Choosing moments to bound the energy of a seven-site cluster with 12 bonds in the Hubbard model

The seven sites have one orbital each, and the 12 bonds are 1–2–…–7, 1–4, 1–5, 1–6, 2–4, 2–5 and 3–5. The Hamiltonian is H = −Σ tᵢⱼhᵢⱼ + U Σ nᵢ↑nᵢ↓, where hᵢⱼ = Σσ (c†ᵢσ cⱼσ + h.c.) hops along a bond. The hopping tᵢⱼ is 0.5 on 6–7, and 1 on the other bonds, with U = 3.

E₀ is the lowest energy of this finite lattice model with four electrons. Which of 11 families of constraints raise a lower bound on it most cheaply?

Bounds are rounded outwards (lower ones down, upper ones up), and in the table of candidates, shares between 1.5% and 2% are rounded down. Unless stated otherwise, gaps and percentages come from the printed numbers.

The one-electron levels are −3.863, −0.915, 0, 0.469, 1, 1.500 and 1.809, so four free electrons close a shell below a gap of 0.915, at a total of −9.56. With the interaction, the best determinant found, which breaks spin symmetry with |n↑ − n↓| up to 0.78, gives E₀ ≤ −7.85088, and a Lanczos vector of spin 0 over 441 determinants gives E₀ ≤ −8.23895. Their difference, 0.38807, serves as the correlation energy.

A ground state makes the matrix ⟨A†B⟩ positive semidefinite for A, B in any list of operators, and has ⟨A†(Σnᵢ − 4)⟩ = 0, so the least ⟨H⟩ under these conditions is a lower bound. The first list has 1, cᵢσ, nᵢ, nᵢ↑nᵢ↓, cᵢ↑cᵢ↓, the spins Sᵢ and their adjoints. Averaging over spin rotations and the symmetry (2↔4) leaves 123 unknown moments, and the bound is −9.55505. No state has the optimal moments found. They make site 6 empty, single and double with probabilities p₀ = 0.000, p₁ = 1.000 and p₂ = 0.000, for which Cauchy–Schwarz limits √(⟨h₁₆⟩² + ⟨h₅₆⟩² + ⟨h₆₇⟩²) to √(8p₁)(√p₀ + √p₂) = 0.00, yet they have √(1.286² + 0.765² + 1.030²) = 1.82.

At site 3 the equations of motion are
  [c₃↑, H] = −c₂↑ − c₄↑ − c₅↑ + 3n₃↓c₃↑,
  [n₃↓c₃↑, H] = 3n₃↓c₃↑ − (n₃↓c₂↑ − S⁻₃c₂↓ + c†₂↓c₃↑c₃↓) − (n₃↓c₄↑ − S⁻₃c₄↓ + c†₄↓c₃↑c₃↓) − (n₃↓c₅↑ − S⁻₃c₅↓ + c†₅↓c₃↑c₃↓).
They suggest some of these 11 candidates, each taken together with adjoints, spin-rotated images and i ↔ j:
- Hubbard operators: nᵢ↓cᵢ↑ on the 7 sites
- bond hops: c†ᵢσ cⱼσ′ on the 12 bonds
- spin-dressed electrons: Sᶻᵢcⱼ↑ + S⁻ᵢcⱼ↓ on the 12 bonds
- charge-dressed electrons: nᵢcⱼ↑ on the 12 bonds
- pair-dressed holes: c†ⱼ↓cᵢ↑cᵢ↓ on the 12 bonds
- electron triples: cᵢ↑cᵢ↓cⱼ↑ on the 12 bonds
- spin twists: Sᵢ×Sⱼ on the 12 bonds
- distant spin dressings: Sᶻᵢcₖ↑ + S⁻ᵢcₖ↓ on the 6 pairs i, k two bonds apart
- distant pair dressings: c†ₖ↓cᵢ↑cᵢ↓ on the 6 pairs i, k two bonds apart
- two-site density matrices: ρ ⪰ 0 on the 12 bonds
- three-site density matrices: ρ ⪰ 0 on the 18 connected triples

Each round tries every candidate left. The table gives the share of the remaining gap that it closes, and in brackets the moments that it adds. Of those that close at least 2% and a third of the round's largest share, the best per added moment is kept. A row ends when its family is kept. We stop after six rounds. Figures for sets whose bounds aren't printed use unrounded values.

candidate | round 1 | round 2 | round 3 | round 4 | round 5 | round 6
Hubbard operators | 82% (47)
bond hops | 76% (232) | 28% (215) | 31% (188) | 13% (137) | 9% (101) | 8% (97)
spin-dressed electrons | 0% (237) | 68% (259) | 69% (354)
charge-dressed electrons | 18% (220) | 40% (242) | 41% (367) | 53% (405)
pair-dressed holes | 63% (209) | 21% (267) | 18% (370) | 27% (430) | 64% (543) | 67% (462)
electron triples | 0% (224) | 0% (206) | 1% (206) | 0.4% (184) | 1% (162) | 1.9% (119)
spin twists | 0% (37) | 0% (37) | 1% (37) | 0% (37) | 0% (37) | 0% (37)
distant spin dressings | 0% (96) | 58% (123)
distant pair dressings | 8% (87) | 25% (119) | 13% (171) | 16% (256) | 44% (350)
two-site density matrices | 36% (26) | 8% (0) | 16% (0) | 9% (0) | 0.3% (0) | 1% (0)
three-site density matrices | 74% (847) | 50% (806) | 50% (778) | 58% (629) | 50% (511) | 57% (462)

round | added | moments | largest block | seconds for the kept set | E₀ ≥ | gap/correlation energy
1 | Hubbard operators | 170 | 12 | 0.05 | −8.47968 | 62%
2 | distant spin dressings | 293 | 22 | 0.09 | −8.33950 | 26%
3 | spin-dressed electrons | 647 | 39 | 0.3 | −8.26993 | 8.0%
4 | charge-dressed electrons | 1052 | 56 | 1.1 | −8.25346 | 3.7%
5 | distant pair dressings | 1402 | 66 | 2.6 | −8.24706 | 2.1%
6 | pair-dressed holes | 1864 | 83 | 3.7 | −8.24163 | 0.69%

The spin-dressed electrons work together with the Hubbard operators: they raise the bound by under 0.001 in round 1, but by 0.164 in round 2. Once the Hubbard operators are in, the gain from bond hops falls from 0.999 to 0.067. Leaving one family out of the final set multiplies its gap by 9.7 (Hubbard operators), 3.1 (distant spin dressings), 6.6 (spin-dressed electrons), 3.9 (charge-dressed electrons), 1.95 (distant pair dressings) and 3.0 (pair-dressed holes).

Here are some uncertified moments of the optima found, beside the symmetry-averaged trial state's. Spin correlations are left out where the energy needn't fix them yet.

moment | round 1 | round 2 | round 6 | trial state
⟨n₁⟩ | 0.630 | 0.573 | 0.556 | 0.555
⟨n₂⟩ | 0.486 | 0.502 | 0.494 | 0.494
⟨n₃⟩ | 0.628 | 0.578 | 0.565 | 0.564
⟨n₅⟩ | 0.507 | 0.517 | 0.505 | 0.505
⟨n₆⟩ | 0.690 | 0.737 | 0.763 | 0.763
⟨n₁↑n₁↓⟩ | 0.029 | 0.038 | 0.042 | 0.042
⟨n₂↑n₂↓⟩ | 0.031 | 0.035 | 0.037 | 0.037
⟨n₃↑n₃↓⟩ | 0.024 | 0.034 | 0.038 | 0.038
⟨n₅↑n₅↓⟩ | 0.038 | 0.038 | 0.042 | 0.042
⟨n₆↑n₆↓⟩ | 0.014 | 0.052 | 0.074 | 0.075
⟨h₁₂⟩ | 0.544 | 0.471 | 0.483 | 0.482
⟨h₁₅⟩ | 0.882 | 0.969 | 0.923 | 0.924
⟨h₁₆⟩ | 0.992 | 1.024 | 1.042 | 1.044
⟨h₂₃⟩ | 0.903 | 0.946 | 0.935 | 0.936
⟨h₂₄⟩ | 0.941 | 0.980 | 0.965 | 0.965
⟨S₁·S₂⟩ | – | – | −0.024 | −0.024
⟨S₁·S₅⟩ | – | – | −0.102 | −0.102
⟨S₁·S₆⟩ | – | – | −0.144 | −0.144
⟨S₂·S₃⟩ | – | – | −0.106 | −0.106

The mean occupations per one-electron orbital, each rounded on its own, are:

level | round 1 | round 2 | round 6 | trial state
−3.863 | 1.985 | 1.976 | 1.967 | 1.967
−0.915 | 1.513 | 1.669 | 1.752 | 1.755
0.000 | 0.429 | 0.266 | 0.146 | 0.145
0.469 | 0.050 | 0.033 | 0.076 | 0.075
1.000 | 0.015 | 0.012 | 0.012 | 0.012
1.500 | 0.005 | 0.017 | 0.021 | 0.021
1.809 | 0.003 | 0.027 | 0.025 | 0.025

With the multipliers checked in interval arithmetic, the families kept give −8.24163 ≤ E₀ ≤ −8.23895. For other values of U, here is the bracket with the first list and Hubbard operators, and the share of it that one more family closes.

U | −8 | −2 | 1 | 2 | 4 | 8 | 16
E₀ ≤ | −19.298 | −11.196 | −8.988 | −8.560 | −7.990 | −7.385 | −6.867
E₀ ≥ | −19.886 | −11.337 | −9.032 | −8.697 | −8.330 | −7.937 | −7.604
bond hops | 14% | 21% | 35% | 30% | 27% | 24% | 26%
spin-dressed electrons | 18% | 32% | 64% | 66% | 70% | 71% | 72%
charge-dressed electrons | 45% | 40% | 46% | 40% | 41% | 41% | 46%
pair-dressed holes | 17% | 22% | 30% | 24% | 19% | 17% | 19%
electron triples | 0% | 0% | 0% | 0% | 0% | 0% | 0%
spin twists | 0% | 0% | 0% | 0% | 0% | 0% | 0%
distant spin dressings | 11% | 39% | 57% | 57% | 59% | 56% | 49%
distant pair dressings | 15% | 30% | 35% | 30% | 22% | 19% | 15%
two-site density matrices | 9% | 0.4% | 7% | 9% | 10% | 14% | 18%
three-site density matrices | 56% | 41% | 53% | 50% | 54% | 64% | 73%